A sum of squares for an Ising–XXZ model on a tree of five sites

Each site has a spin ½ with Pauli matrices X, Y, Z, and a string is a product of these. Enclose the lowest eigenvalue E₀ of
  (a) H = −Z₁Z₂ − Z₂Z₃ − Z₂Z₄ − Z₄Z₅ + X₂X₄ + Y₂Y₄
  (b) H = 2Z₁Z₂ + 2Z₂Z₃ + Z₂Z₄ + 2Z₄Z₅ + 3X₂X₃ + 3Y₂Y₃ + 3X₄X₅ + 3Y₄Y₅
  (c) H = −3Z₁Z₂ − 3Z₂Z₃ − 2Z₂Z₄ − 3Z₄Z₅ + 2X₄X₅ + 2Y₄Y₅ + X₁X₂ + Y₁Y₂
  (d) H = −4Z₁Z₂ − 4Z₂Z₃ − 4Z₂Z₄ − 4Z₄Z₅ + 3X₂X₃ + 3Y₂Y₃ + 3X₄X₅ + 3Y₄Y₅

Bounds are rounded outwards (lower ones down, upper ones up). Unless stated otherwise, percentages come from the rounded numbers as printed.

(a) Giving each term its own lowest eigenvalue, E₀ ≥ −6. The aim is to write the energy as a constant plus squares A†A, whose means cannot be negative. H is unchanged by the site permutation (1 3). Average the ground state over the group that this generates, and write ≃ between operators that then have equal means. Then H ≃ −2Z₁Z₂ − Z₂Z₄ − Z₄Z₅ + X₂X₄ + Y₂Y₄. In A†A, two strings with real coefficients leave a cross term only if they commute, and a relative factor i reverses that. Take
  A₁ = Z₂Z₄ − X₂X₄ − Y₂Y₄ − Z₁Z₄
    A₁² = 4 + 2Y₂Y₄ + 2X₂X₄ − 2Z₁Z₂ − 2Z₂Z₄
Let W = A₁², and compare it with the energy term by term:
operator | coefficient in W | in 2H
Z₁Z₂ | −2 | −4
Z₂Z₄ | −2 | −2
Z₄Z₅ | 0 | −2
X₂X₄ | 2 | 2
Y₂Y₄ | 2 | 2
1 | 4 | 0
So 2H ≃ W − 4 − 2Z₁Z₂ − 2Z₄Z₅. As ⟨W⟩ ≥ 0 and no string's mean exceeds 1 in size, E₀ ≥ (−4 − 2 − 2)/2 = −4.

For an upper bound, take the uniform mixture with Z₁Z₂ = Z₂Z₃ = Z₂Z₄ = Z₄Z₅ = 1. Only products of the fixed strings have nonzero means, so ⟨X₂X₄⟩ = ⟨Y₂Y₄⟩ = 0. This gives ⟨H⟩ = −1 − 1 − 1 − 1 = −4. The bounds meet, so E₀ = −4.

(b) Term by term, E₀ ≥ −19. Take
  A₁ = 1 + 6Z₂Z₄ + 3iZ₂Y₄X₅ − 3iZ₂X₄Y₅
    A₁†A₁ = 55 + 12Z₂Z₄ + 36X₄X₅ + 36Y₄Y₅ − 18Z₄Z₅
  A₂ = 3 − 3Z₂Z₃ + 6X₂X₃ − 2iZ₁Y₂X₃
    A₂†A₂ = 58 − 18Z₂Z₃ + 36X₂X₃ + 36Y₂Y₃ + 24Z₁Z₂
Let W = A₁†A₁ + A₂†A₂:
operator | in W | in 12H
Z₁Z₂ | 24 | 24
Z₂Z₃ | −18 | 24
Z₂Z₄ | 12 | 12
Z₄Z₅ | −18 | 24
X₂X₃ | 36 | 36
Y₂Y₃ | 36 | 36
X₄X₅ | 36 | 36
Y₄Y₅ | 36 | 36
1 | 55 + 58 = 113 | 0
So 12H = W − 113 + 42Z₂Z₃ + 42Z₄Z₅. Thus E₀ ≥ (−113 − 42 − 42)/12 = −197/12 ≥ −16.4167.

For an upper bound, take these blocks side by side (unnormalized, with Z = 1 on ↑):
  2|↑↑↓⟩ − 3|↑↓↑⟩ on sites 1, 2 and 3, with ⟨Z₂⟩ = ⟨Z₁Z₂⟩ = −5/13, ⟨X₂X₃⟩ = ⟨Y₂Y₃⟩ = −12/13, ⟨Z₂Z₃⟩ = −1
  |↑↓⟩ − |↓↑⟩ on sites 4 and 5, with ⟨Z₄⟩ = 0, ⟨X₄X₅⟩ = ⟨Y₄Y₅⟩ = ⟨Z₄Z₅⟩ = −1
A term's mean is the product of its parts' means in the blocks. This gives ⟨H⟩ = 2·(−5/13) + 2·(−1) + 2·(−1) + 3·(−12/13) + 3·(−12/13) + 3·(−1) + 3·(−1) = −212/13 ≤ −16.3076.

Hence −16.4167 ≤ E₀ ≤ −16.3076, a gap of 0.67% of the trial energy's depth below the spectrum's mean (at 0). Numerically (uncertified) E₀ ≈ −16.3693, so the upper bound has 57% of the slack. Of the unrounded lower bound's slack in the ground state, in shares rounded to add up, the squares in turn hold 42%, 58%, and the leftover terms 0%.

(c) Term by term, E₀ ≥ −17. Take
  A₁ = Z₂Z₄ + iZ₂Y₄X₅ − iZ₂X₄Y₅ − Z₂Z₅
    A₁†A₁ = 4 + 4X₄X₅ + 4Y₄Y₅ − 4Z₄Z₅
  A₂ = 1 − Z₁Z₂ + X₁X₂ + Y₁Y₂
    A₂² = 4 − 4Z₁Z₂ + 4X₁X₂ + 4Y₁Y₂
Let W = 2A₁†A₁ + A₂²:
operator | in W | in 4H
Z₁Z₂ | −4 | −12
Z₂Z₃ | 0 | −12
Z₂Z₄ | 0 | −8
Z₄Z₅ | 2·(−4) = −8 | −12
X₄X₅ | 2·4 = 8 | 8
Y₄Y₅ | 2·4 = 8 | 8
X₁X₂ | 4 | 4
Y₁Y₂ | 4 | 4
1 | 2·4 + 4 = 12 | 0
So 4H = W − 12 − 8Z₁Z₂ − 12Z₂Z₃ − 8Z₂Z₄ − 4Z₄Z₅. Thus E₀ ≥ (−12 − 8 − 12 − 8 − 4)/4 = −11.

For an upper bound, take the uniform mixture with Z₁Z₂ = Z₂Z₃ = Z₂Z₄ = Z₄Z₅ = 1. Then ⟨X₄X₅⟩ = ⟨Y₄Y₅⟩ = ⟨X₁X₂⟩ = ⟨Y₁Y₂⟩ = 0. This gives ⟨H⟩ = −3 − 3 − 2 − 3 = −11. The bounds meet, so E₀ = −11.

(d) Term by term, E₀ ≥ −28. Take
  A₁ = Z₂Z₄ + iZ₂Y₄X₅ − iZ₂X₄Y₅ − Z₂Z₅
    A₁†A₁ = 4 + 4X₄X₅ + 4Y₄Y₅ − 4Z₄Z₅
  A₂ = Z₂ − Z₃ + iY₂X₃ − iX₂Y₃
    A₂†A₂ = 4 − 4Z₂Z₃ + 4X₂X₃ + 4Y₂Y₃
Let W = 3A₁†A₁ + 3A₂†A₂:
operator | in W | in 4H
Z₁Z₂ | 0 | −16
Z₂Z₃ | 3·(−4) = −12 | −16
Z₂Z₄ | 0 | −16
Z₄Z₅ | 3·(−4) = −12 | −16
X₂X₃ | 3·4 = 12 | 12
Y₂Y₃ | 3·4 = 12 | 12
X₄X₅ | 3·4 = 12 | 12
Y₄Y₅ | 3·4 = 12 | 12
1 | 3·4 + 3·4 = 24 | 0
So 4H = W − 24 − 16Z₁Z₂ − 4Z₂Z₃ − 16Z₂Z₄ − 4Z₄Z₅. Thus E₀ ≥ (−24 − 16 − 4 − 16 − 4)/4 = −16.

For an upper bound, take the uniform mixture with Z₁Z₂ = Z₂Z₃ = Z₂Z₄ = Z₄Z₅ = 1. Then ⟨X₂X₃⟩ = ⟨Y₂Y₃⟩ = ⟨X₄X₅⟩ = ⟨Y₄Y₅⟩ = 0. This gives ⟨H⟩ = −4 − 4 − 4 − 4 = −16. The bounds meet, so E₀ = −16.